Delsarte–Yudin bounds for 38 pure states on ℂP² with the Riesz repulsion 1/r⁵

N = 38 pure states of a system with 3 levels act as classical particles. Unit vectors x and y have the distance r = √(1 − |⟨x,y⟩|²). The energy E sums 1/r⁵ over all 703 pairs, and E₀ is its minimum.

Bounds are rounded outwards (lower ones down, upper ones up). Gaps come from the printed bounds.

With t = |⟨x,y⟩|², a pair has f(t) = 1/(1 − t)^(5/2). The zonal polynomials of ℂP² are P₁ = (3t − 1)/2, P₂ = (10t² − 8t + 1)/3, P₃ = (35t³ − 45t² + 15t − 1)/4, P₄ = (126t⁴ − 224t³ + 126t² − 24t + 1)/5, P₅ = (462t⁵ − 1050t⁴ + 840t³ − 280t² + 35t − 1)/6, … By the addition theorem, each structure factor S_k = 1 + (1/19) Σ_pairs P_k(t) is a sum of squares. For h = Σ c_k P_k,
E = 722 c₀ − 19 h(1) + Σ_pairs (f − h) + 19 Σ_(k≥1) c_k S_k,
so E₀ ≥ 722 c₀ − 19 h(1) if h ≤ f and c₁, c₂, … ≥ 0.

Where should h touch f? The uniform moments are ⟨t^j⟩ = 1/3, 1/6, 1/10, 1/15, 1/21, … If S₁ to S_m vanished, a particle's 37 partners would have Σ t^j = 38⟨t^j⟩ − 1 = 35/3, 16/3, 14/5, 23/15, 17/21, … up to j = m. Rule m, the Gauss or Radau quadrature for these sums, puts w partners at each root t of a polynomial. As f's derivatives are nonnegative, its Hermite interpolant there is an h ≤ f. Each has c_k ≥ 0, and proves E₀ ≥ 19 Σ w f. The last column is the rule's own 1 + Σ w P_(m+1)(t), which no real configuration can make negative. All entries are calculated from the unrounded t and w.
m | polynomial | t (w) | f(t) | lower bound | S_(m+1)
1 | 111t − 35 | 0.315 (37) | 2.578 | 1812 | −5.5
2 | t(35t − 16) | 0 (11.48), 16/35 (25.52) | 1.000, 4.606 | 2451 | −3.2
3 | 145t² − 98t + 10 | 0.125 (20.47), 0.551 (16.53) | 1.397, 7.387 | 2863.6 | −0.22
4 | t(50t² − 35t + 4) | 0 (1.58), 0.144 (19.48), 0.556 (15.94) | 1.000, 1.474, 7.619 | 2883.3 | 3.1
At m = 5, 35t³ + 135t² − 105t + 11 has a root outside (0, 1). Rule 4 has S₆ = 1.1, S₇ = −0.61, S₈ = 1.8, S₉ = 0.93, S₁₀ = 1.4.

For an explicit h of degree 4, round the nodes to 0, 0.15, 0.15, 0.55, 0.55 (doubled where h is tangent). Calculated unrounded and shown to 4 decimals, f's divided differences are
order 0: 1, 1.5012, 1.5012, 7.3615, 7.3615
order 1: 3.3417, 4.4154, 14.6507, 40.8974
order 2: 7.1585, 25.5882, 65.6168
order 3: 33.5086, 100.0714
order 4: 121.0234
h = 1 + 3.3417t + 7.1585t(t − 0.15) + 33.5086t(t − 0.15)² + 121.0234t(t − 0.15)²(t − 0.55)
= 1 + 1.5242t + 19.7978t² − 69.3613t³ + 121.0234t⁴
= 5.9398 + 20.7137 P₁ + 25.8661 P₂ + 16.6619 P₃ + 4.8025 P₄.
Here f − h = t(t − 0.15)²(t − 0.55)² f⁽⁵⁾(ξ)/120 ≥ 0, h(1) = 73.984 and E₀ ≥ 2882.

Rule 4 violates S₇ ≥ 0. Linear programs go further, with h ≤ f proved in interval arithmetic.
degree | k > 4 held at S_k ≈ 0 | nearest shells t (w) with w ≥ 0.01, uncertified | lower bound | next S_k ≤ −0.002 (k ≤ 18) | seconds
7 | 7 | 0.082 (9.38), 0.179 (11.91), 0.558 (15.71) | 2886.6 | – | 0.04

The best of 1000 numerical descents has, numerically, 11 kinds of site, with t from 0.031 to 0.653. Its verified energy gives 2886.6 ≤ E₀ ≤ 2939.9. Relative to the upper bound, the gap is 38% at degree 1, 17% at 2, 2.6% at 3, 1.9% at 4 and 1.8% at 7.

Of the remaining gap of 53.3, Σ (f − h) supplies 43.3% (all shares are uncertified, and from unrounded values). Here the trial's pairs are assigned to the relaxed optimum's nearest shell in t:
r | partners, relaxed | partners, trial | share of gap
0.665 | 15.7 | 16 | 40.5%
0.906 | 11.9 | 9.53 | 2.3%
0.958 | 9.38 | 11.47 | 0.5%
The S_k supply 56.7%. Forbidding P_k at degree 7 adds the last column to the relative gap. A 0 means zero within the solvers' tolerance.
k | c_k | relaxed S_k | trial S_k | share of gap | loss
1 | 21.3 | 0 | 8.9×10⁻⁵ | 0.1% | 69%
2 | 27.0 | 0 | 0.0043 | 4.1% | 32%
3 | 17.9 | 0 | 0.016 | 10.0% | 14%
4 | 5.45 | 0 | 0.19 | 36.5% | 0.56%
5 | 0 | 3.1 | 2.9 | 0% | 0
6 | 0 | 0.78 | 0.66 | 0% | 0
7 | 0.459 | 0 | 0.36 | 6.0% | 0.11%

No slack term can exceed the gap, so a ground state has every r ≥ 0.4 (by interval bounds on the last f − h; the trial's least is 0.589) and S₁ ≤ 53.3/(19c₁) ≤ 0.14.